Density-matrix bounds for XeO⁺ as its bond stretches, (7e, 5o)

The bond length is set to r = 1.6, 1.91, 2.3, 2.8, 3.2, 3.8 and 4.8 Å. At each point H is the Coulomb Hamiltonian of 7 electrons in the 5 natural orbitals of a ²B₁ CASSCF/def2-SVP (core potential on Xe) solution, with 13 inner orbitals (7 a₁, 1 a₂, 2 b₁, 3 b₂) kept full. This finite model is defined by its integrals in double precision, and its lower bounds say nothing about the continuum.

Orbitals at 1.91 Å (C2v labels; main atomic weights):
1 (b₂): π*; O 2p 76%, Xe 5p 23%
2 (b₁): Xe 5pπ
3 (a₁): σ; O 2p 53%, Xe 5p 43%
4 (b₁): O 2pπ
5 (a₁): σ*; Xe 5p 48%, O 2p 42%

E(r) is H's lowest doublet eigenvalue, in millihartree (mEh) from −402.564 hartree. The correlation energy will mean its depth below Φ, the high-spin determinant of these orbitals with most weight in that state. How do the lower bounds hold up along this path, and what do they prove about its shape?

Energy bounds are rounded outwards (lower ones down, upper ones up). The gaps and percentages that follow come from the printed numbers, and are rounded up where marked ≤.

⟨H⟩ is linear in the one- and two-electron density matrices (the moments), so its minimum under conditions that every state obeys is a lower bound, here certified in interval arithmetic. The minimizing moments are called the optimum. With annihilators a, occupations n = a†a and their total N, ⟨B†B⟩ ≥ 0 for any linear combination B of monomials aa (D), a†a† (Q) or a†a (G). For aaa (T1) or a†aa (T2), the three-electron terms cancel in ⟨B†B + BB†⟩ ≥ 0. With S_z = S = 1/2, the sum rules are ⟨X(N↑ − 4)⟩ = ⟨X(N↓ − 3)⟩ = ⟨XS₊⟩ = 0 for X = 1 or a†a.

Full CI gives the trial state Ψ (²B₁), which is numerically exact, so the gaps below are the lower bounds' own slack.
r | natural occupations | weight of Φ | correlation energy | E ≤
1.6 Å | 2.00 1.98 1.96 1.01 0.04 | 0.97 | 36.9 | 36.806
1.91 Å | 2.00 1.99 1.91 1.01 0.09 | 0.94 | 47.5 | −47.444
2.3 Å | 2.00 2.00 1.73 1.00 0.27 | 0.84 | 78.6 | −46.287
2.8 Å | 2.00 2.00 1.39 1.00 0.61 | 0.62 | 143 | −30.013
3.2 Å | 2.00 2.00 1.20 1.00 0.80 | 0.49 | 194 | −25.091
3.8 Å | 2.00 2.00 1.07 1.00 0.93 | 0.41 | 245 | −23.226
4.8 Å | 2.00 2.00 1.01 1.00 0.99 | 0.38 | 281 | −22.956
At 3.2 Å, 3.8 Å and 4.8 Å, Φ is a poor reference. It may lie well above the Hartree–Fock determinant, which would make the relative gaps there look smaller.

Lower bounds, with each gap as a share of the correlation energy:
r | DQ | DQG | DQG+T1 | DQG+T1+T2
1.6 Å | −15.2 (141%) | 36.064 (2.0%) | 36.792 (0.038%) | 36.805 (≤ 0.0028%)
1.91 Å | −110.6 (133%) | −48.008 (1.2%) | −47.614 (0.36%) | −47.445 (≤ 0.0022%)
2.3 Å | −110.2 (81%) | −46.378 (0.12%) | −46.359 (0.092%) | −46.288 (≤ 0.0013%)
2.8 Å | −101.5 (50%) | −30.028 (0.010%) | −30.025 (0.0084%) | −30.014 (≤ 0.00070%)
3.2 Å | −97.7 (37%) | −25.094 (0.0015%) | −25.094 (0.0015%) | −25.092 (≤ 0.00052%)
3.8 Å | −91.5 (28%) | −23.227 (≤ 0.00041%) | −23.227 (≤ 0.00041%) | −23.227 (≤ 0.00041%)
4.8 Å | −88.7 (23%) | −22.957 (≤ 0.00036%) | −22.957 (≤ 0.00036%) | −22.957 (≤ 0.00036%)
mean seconds | 0.05 | 0.1 | 0.2 | 0.4

Next is the DQG optimum, uncertified. An eigenvalue is the least value of a condition's mean square over B with coefficients of norm 1 (– if above −10⁻⁵). Points where its gap is at most 0.002 mEh are left out.
r | DQG gap | largest difference from Ψ's occupations | T1 eigenvalue | T2 eigenvalue | gap closed by T1
1.6 Å | 0.742 | 0.0023 | −0.0013 | −0.0017 | 98%
1.91 Å | 0.564 | 0.0023 | −0.0014 | −0.0020 | 70%
2.3 Å | 0.091 | 0.0012 | −0.00029 | −0.00064 | 21%
2.8 Å | 0.015 | 0.0005 | −0.00011 | −0.00030 | 20%
3.2 Å | 0.003 | 0.0001 | −0.00002 | −0.00005 | 0%

At 1.6 Å, where the DQG gap is largest in mEh, Ψ has the leading weights |22210⟩ 0.973, |21121⟩ 0.015, |22012⟩ 0.010 (digits are occupations of that point's natural orbitals, in order). The DQG optimum violates T1, for example on orbitals 2 [π], 3 [σ], 4 [π*] and 5 [σ*]. Take B₁ = a₅↓a₅↑a₄↓, B₂ = a₄↓a₃↓a₃↑ and B₃ = a₅↓a₃↑a₂↓ (braces are anticommutators).
rounded mean of | Ψ | DQG
{B₁†, B₁} = n₄↓n₅↑n₅↓ + (1−n₄↓)(1−n₅↑)(1−n₅↓) = 1 − n₄↓ − n₅↑ − n₅↓ + n₄↓n₅↑ + n₄↓n₅↓ + n₅↑n₅↓ | 0.97285 | 0.97208
{B₂†, B₂} = n₃↑n₃↓n₄↓ + (1−n₃↑)(1−n₃↓)(1−n₄↓) | 0.01026 | 0.01083
{B₃†, B₃} = n₂↓n₃↑n₅↓ + (1−n₂↓)(1−n₃↑)(1−n₅↓) | 0.00881 | 0.00898
{B₁†, B₂} = [n₄↓ + (1−n₄↓)]a†₅↑a†₅↓a₃↓a₃↑ = a†₅↑a†₅↓a₃↓a₃↑ | −0.09986 | −0.10322
{B₁†, B₃} = [n₅↓ + (1−n₅↓)]a†₄↓a†₅↑a₃↑a₂↓ = a†₄↓a†₅↑a₃↑a₂↓ | 0.08931 | 0.09276
{B₂†, B₃} = −[n₃↑ + (1−n₃↑)]a†₃↓a†₄↓a₅↓a₂↓ = −a†₃↓a†₄↓a₅↓a₂↓ | −0.00914 | −0.00940
For B = B₁ + 5B₂ − 4B₃, the last column gives ⟨B†B + BB†⟩ = 0.97208 + 25×0.01083 + 16×0.00898 − 10×0.10322 − 8×0.09276 + 40×0.00940 = −0.01177, against 0.02283 in Ψ. Alone, this 3×3 block gives E ≥ 36.097, closing 4.4% of the gap.

That optimum also violates T2, for example on orbitals 2 [π], 3 [σ], 4 [π*] and 5 [σ*]. Take B₁ = a†₃↑a₅↓a₄↓ and B₂ = a†₅↑a₅↓a₂↓.
rounded mean of | Ψ | DQG
{B₁†, B₁} = (1−n₃↑)n₄↓n₅↓ + n₃↑(1−n₄↓)(1−n₅↓) = n₃↑ − n₃↑n₄↓ − n₃↑n₅↓ + n₄↓n₅↓ | 0.9729 | 0.9719
{B₂†, B₂} = n₂↓(1−n₅↑)n₅↓ + (1−n₂↓)n₅↑(1−n₅↓) | 0.0083 | 0.0084
{B₁†, B₂} = −[n₅↓ + (1−n₅↓)]a†₄↓a†₅↑a₃↑a₂↓ = −a†₄↓a†₅↑a₃↑a₂↓ | −0.0893 | −0.0928
In the last column the cross term's size exceeds the Cauchy–Schwarz limit √(0.9719×0.0084) = 0.0904. For B = B₁ + 10B₂, ⟨B†B + BB†⟩ = 0.9719 + 100×0.0084 − 20×0.0928 = −0.0441, against 0.0169 in Ψ. Alone, this 2×2 block gives E ≥ 36.085, closing 2.8% of the gap.

At 1.91 Å, Ψ has the leading weights |22210⟩ 0.945, |22012⟩ 0.037, |21121⟩ 0.0091. The DQG optimum violates T2, for example on orbitals 2 [Xe 5pπ], 3 [σ], 4 [O 2pπ] and 5 [σ*]. Take B₁ = a†₃↑a₅↓a₄↓, B₂ = a†₅↑a₅↓a₂↓ and B₃ = a†₃↑a₃↓a₂↓.
rounded mean of | Ψ | DQG
{B₁†, B₁} = (1−n₃↑)n₄↓n₅↓ + n₃↑(1−n₄↓)(1−n₅↓) = n₃↑ − n₃↑n₄↓ − n₃↑n₅↓ + n₄↓n₅↓ | 0.9458 | 0.9443
{B₂†, B₂} = n₂↓(1−n₅↑)n₅↓ + (1−n₂↓)n₅↑(1−n₅↓) | 0.0061 | 0.0063
{B₃†, B₃} = n₂↓(1−n₃↑)n₃↓ + (1−n₂↓)n₃↑(1−n₃↓) | 0.0051 | 0.0059
{B₁†, B₂} = −[n₅↓ + (1−n₅↓)]a†₄↓a†₅↑a₃↑a₂↓ = −a†₄↓a†₅↑a₃↑a₂↓ | 0.0710 | 0.0766
{B₁†, B₃} = [(1−n₃↑) + n₃↑]a†₄↓a†₅↓a₃↓a₂↓ = a†₄↓a†₅↓a₃↓a₂↓ | −0.0589 | −0.0671
{B₂†, B₃} = [n₂↓ + (1−n₂↓)]a†₃↑a†₅↓a₅↑a₃↓ = a†₃↑a†₅↓a₅↑a₃↓ | −0.0034 | −0.0039
For B = B₁ − 7B₂ + 5B₃, the last column gives ⟨B†B + BB†⟩ = 0.9443 + 49×0.0063 + 25×0.0059 − 14×0.0766 − 10×0.0671 + 70×0.0039 = −0.0699, against 0.0272 in Ψ. Alone, this 3×3 block gives E ≥ −47.901, closing 19% of the gap.

That optimum also violates T1, for example on orbitals 2 [Xe 5pπ], 3 [σ], 4 [O 2pπ] and 5 [σ*]. Take B₁ = a₃↓a₃↑a₂↓, B₂ = a₅↑a₄↓a₃↓ and B₃ = a₅↓a₄↓a₃↑.
rounded mean of | Ψ | DQG
{B₁†, B₁} = n₂↓n₃↑n₃↓ + (1−n₂↓)(1−n₃↑)(1−n₃↓) = 1 − n₂↓ − n₃↑ − n₃↓ + n₂↓n₃↑ + n₂↓n₃↓ + n₃↑n₃↓ | 0.94718 | 0.94540
{B₂†, B₂} = n₃↓n₄↓n₅↑ + (1−n₃↓)(1−n₄↓)(1−n₅↑) | 0.00612 | 0.00683
{B₃†, B₃} = n₃↑n₄↓n₅↓ + (1−n₃↑)(1−n₄↓)(1−n₅↓) | 0.00518 | 0.00664
{B₁†, B₂} = [n₃↓ + (1−n₃↓)]a†₂↓a†₃↑a₅↑a₄↓ = a†₂↓a†₃↑a₅↑a₄↓ | −0.07101 | −0.07665
{B₁†, B₃} = −[n₃↑ + (1−n₃↑)]a†₂↓a†₃↓a₅↓a₄↓ = −a†₂↓a†₃↓a₅↓a₄↓ | 0.05892 | 0.06712
{B₂†, B₃} = [n₄↓ + (1−n₄↓)]a†₃↓a†₅↑a₅↓a₃↑ = a†₃↓a†₅↑a₅↓a₃↑ | −0.00336 | −0.00387
For B = B₁ + 7B₂ − 5B₃, the last column gives ⟨B†B + BB†⟩ = 0.94540 + 49×0.00683 + 25×0.00664 − 14×0.07665 − 10×0.06712 + 70×0.00387 = −0.02733, against 0.02842 in Ψ. Alone, this 3×3 block gives E ≥ −47.987, closing 3.7% of the gap.

One point's lower bound and another's upper bound enclose E(4.8 Å) − E(1.91 Å), which the trial energies put at 24.488.
conditions | at least | at most | width over that
DQG | −22.957 − (−47.444) = 24.487 | −22.956 − (−48.008) = 25.052 | 2.3%
DQG+T1 | −22.957 − (−47.444) = 24.487 | −22.956 − (−47.614) = 24.658 | 0.70%
DQG+T1+T2 | −22.957 − (−47.444) = 24.487 | −22.956 − (−47.445) = 24.489 | 0.0082%
DQG proves that 1.91 Å is the lowest of these points in this orbital space, whereas DQ cannot rule out 2.3 Å, 2.8 Å, 3.2 Å, 3.8 Å or 4.8 Å.